A ground-state bootstrap for a spin-½ chain with XYY, ZXZ and ZX terms

Each site n ∈ ℤ has a spin ½, with Pauli matrices Xₙ, Yₙ, Zₙ, and

H = Σₙ [−XₙYₙ₊₁Yₙ₊₂ + ZₙXₙ₊₁Zₙ₊₂ + ZₙXₙ₊₁].

Without a trial state, bound ⟨XₙXₙ₊₂⟩ and the energy per site, e, in every translation-invariant ground state.

Bounds are rounded outwards (lower ones down, upper ones up). Widths and percentages come from the printed bounds.

A ground state is stationary and no local operator A can lower its energy, so ⟨[H, A]⟩ = 0 and ⟨A†[H, A]⟩ ≥ 0. Here

[H, Xₙ] = 2i(YₙXₙ₊₁ + Xₙ₋₂Yₙ₋₁Zₙ + Zₙ₋₂Xₙ₋₁Yₙ + Xₙ₋₁ZₙYₙ₊₁ + YₙXₙ₊₁Zₙ₊₂),
[H, Yₙ] = 2i(Zₙ₋₁Zₙ − XₙXₙ₊₁ − Zₙ₋₂Xₙ₋₁Xₙ + Zₙ₋₁ZₙZₙ₊₁ − XₙXₙ₊₁Zₙ₊₂ − ZₙYₙ₊₁Yₙ₊₂),
[H, Zₙ] = 2i(−Zₙ₋₁Yₙ − Xₙ₋₂Yₙ₋₁Xₙ − Xₙ₋₁XₙYₙ₊₁ − Zₙ₋₁YₙZₙ₊₁ + YₙYₙ₊₁Yₙ₊₂).

A semidefinite program over locally translation-invariant density matrices on four spins gives only ⟨XₙXₙ₊₂⟩ ≥ −1. Each line adds one equation, or the real part of one inequality, rescaled and with its strings translated to the origin. It was picked for its gain and brevity, from up to 12 violated ones tried at that step. Its value at the previous optimum and the program's new bound follow.
- A = Y₁Z₂: ⟨Z₁Z₂ − X₁X₃ + Z₁Z₂Z₃ + Y₁Y₂Y₃Y₄ − Z₁X₂X₃Z₄⟩ = 0 (was 1.00), and still ⟨XₙXₙ₊₂⟩ ≥ −1.
- A = Y₁Y₂ − Z₁X₂: ⟨4Z₁X₂ − 2X₁X₃ − 2Z₁Z₃ − 3X₁Y₂Y₃ + 3Z₁X₂Z₃ − 2X₁X₃Z₄⟩ ≤ 0 (was 2.00), and now ⟨XₙXₙ₊₂⟩ ≥ −0.935.
- A = X₁Z₂ + Y₁Y₂ − 2Z₁X₂: ⟨10Z₁X₂ − 4X₁X₃ − 4Z₁Z₃ − 9X₁Y₂Y₃ + 2Y₁Z₂Y₃ + 7Z₁X₂Z₃ + 4X₁Y₂Y₄ + 2Z₁X₂X₄ − 4X₁X₃Z₄ − 2Z₁Y₃Y₄⟩ ≤ 0 (was 1.12), and now ⟨XₙXₙ₊₂⟩ ≥ −0.906.
- A = 2Z₁ − 2X₁Z₂ + Z₁X₂: ⟨6Z₁X₂ + 4Z₁Z₂ − 4X₁X₃ − 25X₁Y₂Y₃ + 4Z₁X₂X₃ + 9Z₁X₂Z₃ + 4Z₁Z₂Z₃ + 4X₁Y₂Y₄ − 4X₁Y₂Y₃X₄ − 4Y₁Y₂Y₃Y₄ + 4Z₁X₂X₃Z₄⟩ ≤ 0 (was 1.88), and now ⟨XₙXₙ₊₂⟩ ≥ −0.904.

Starting afresh from ⟨XₙXₙ₊₂⟩ ≤ 1:
- A = Y₁Z₂: ⟨Z₁Z₂ − X₁X₃ + Z₁Z₂Z₃ + Y₁Y₂Y₃Y₄ − Z₁X₂X₃Z₄⟩ = 0 (was −1.00), and still ⟨XₙXₙ₊₂⟩ ≤ 1.
- A = X₁ − iY₁X₂: ⟨2Z₁ + 4Z₁X₂ − 2X₁X₂Z₃ − 3X₁Y₂Y₃ + 5Z₁X₂Z₃ + 2Z₁X₂X₄⟩ ≤ −2 (was 0.001), and now ⟨XₙXₙ₊₂⟩ ≤ 0.999.
- A = Z₁ + X₁Z₂ − Z₁Z₂: ⟨X₁X₂ − Z₁X₂ − X₁X₃ + X₁X₂Z₃ + 8X₁Y₂Y₃ − Z₁X₂X₃ − 2Z₁X₂Z₃ − Z₁Y₂Y₃ − 2X₁Y₂Y₃Z₄ − Y₁Y₂Y₃Y₄ + Z₁X₂X₃Z₄⟩ ≥ 0 (was −1.99), and now ⟨XₙXₙ₊₂⟩ ≤ 0.975.
- A = X₁Z₂ − Y₁Y₂ − 2Z₁X₂: ⟨10Z₁X₂ + 4X₁X₃ + 4Z₁Z₃ − 9X₁Y₂Y₃ − 2Y₁Z₂Y₃ + 7Z₁X₂Z₃ + 4X₁Y₂Y₄ − 2Z₁X₂X₄ + 4X₁X₃Z₄ + 2Z₁Y₃Y₄⟩ ≤ 0 (was 5.16), and now ⟨XₙXₙ₊₂⟩ ≤ 0.962.

Starting afresh from e ≤ 1.583:
- A = Y₂ − 2iZ₁Z₂: ⟨4Z₁ + 10Z₁X₂ − 9X₁Y₂Y₃ + 11Z₁X₂Z₃ + 4Z₁Y₂Y₃ − 4Z₁Y₃Y₄⟩ ≤ −4 (was 19.34), and now e ≤ 0.159.
- A = X₁Y₂ + 2Y₁Z₂: ⟨5Z₁X₂ + 4X₁X₂Z₃ − 11X₁Y₂Y₃ + 11Z₁X₂Z₃ − 4Z₁Y₂Y₃ − 4Z₁X₂X₄ + 4Z₁Y₃Y₄⟩ ≤ 0 (was 9.81), and now e ≤ 0.078.
- A = Y₁: ⟨X₁X₂ − Z₁Z₂ + X₁X₂Z₃ + Z₁X₂X₃ + Z₁Y₂Y₃ − Z₁Z₂Z₃⟩ = 0 (was −0.69), and now e ≤ 0.046.

The state may be averaged over complex conjugation and over the Pauli strings that commute with H, which settles many equations. With the remaining ones that fit the window (for single strings A within it), and the inequalities of all A on k adjacent spins, the bounds are as follows. Widths are those of e, relative to the estimate |e| ≈ 1.42899 from the trial state below.

spins | k | equations | ⟨XₙXₙ₊₂⟩ | e | width / |e| | time
3 | 1 | 1 | −1 to 1 | −1.929 to 0.155 | 146% | 0.08 s
4 | 2 | 5 | −0.794 to 0.827 | −1.581 to −0.203 | 96% | 0.1 s
5 | 3 | 22 | −0.399 to 0.467 | −1.4567 to −0.697 | 53% | 1 s
6 | 3 | 92 | −0.329 to 0.393 | −1.447 to −0.715 | 51% | 19 s

A matrix-product state of bond dimension 32 has ⟨XₙXₙ₊₂⟩ = 0.2102 and proves e ≤ −1.42899. On five spins:

conditions | ⟨XₙXₙ₊₂⟩
equations only | −0.730 to 0.804
equations, k = 1 | −0.730 to 0.801
equations, k = 2 | −0.639 to 0.673
equations, k = 3 | −0.399 to 0.467
e ≤ −1.42899 only | −0.042 to 0.341
equations, k = 3, e ≤ −1.42899 | 0.005 to 0.294

The interval from commutators, of width 0.866, is 2.3 times wider than the one from the trial energy, of width 0.383. On five spins positivity alone gives e ≥ −1.4613, and commutators raise that to −1.4567, closing about 14% of its gap to −1.42899. Without a trial state, the best bounds are −0.329 ≤ ⟨XₙXₙ₊₂⟩ ≤ 0.393 and −1.447 ≤ e ≤ −0.715. They come from the first table's row for six spins. The programs' certificates are not printed.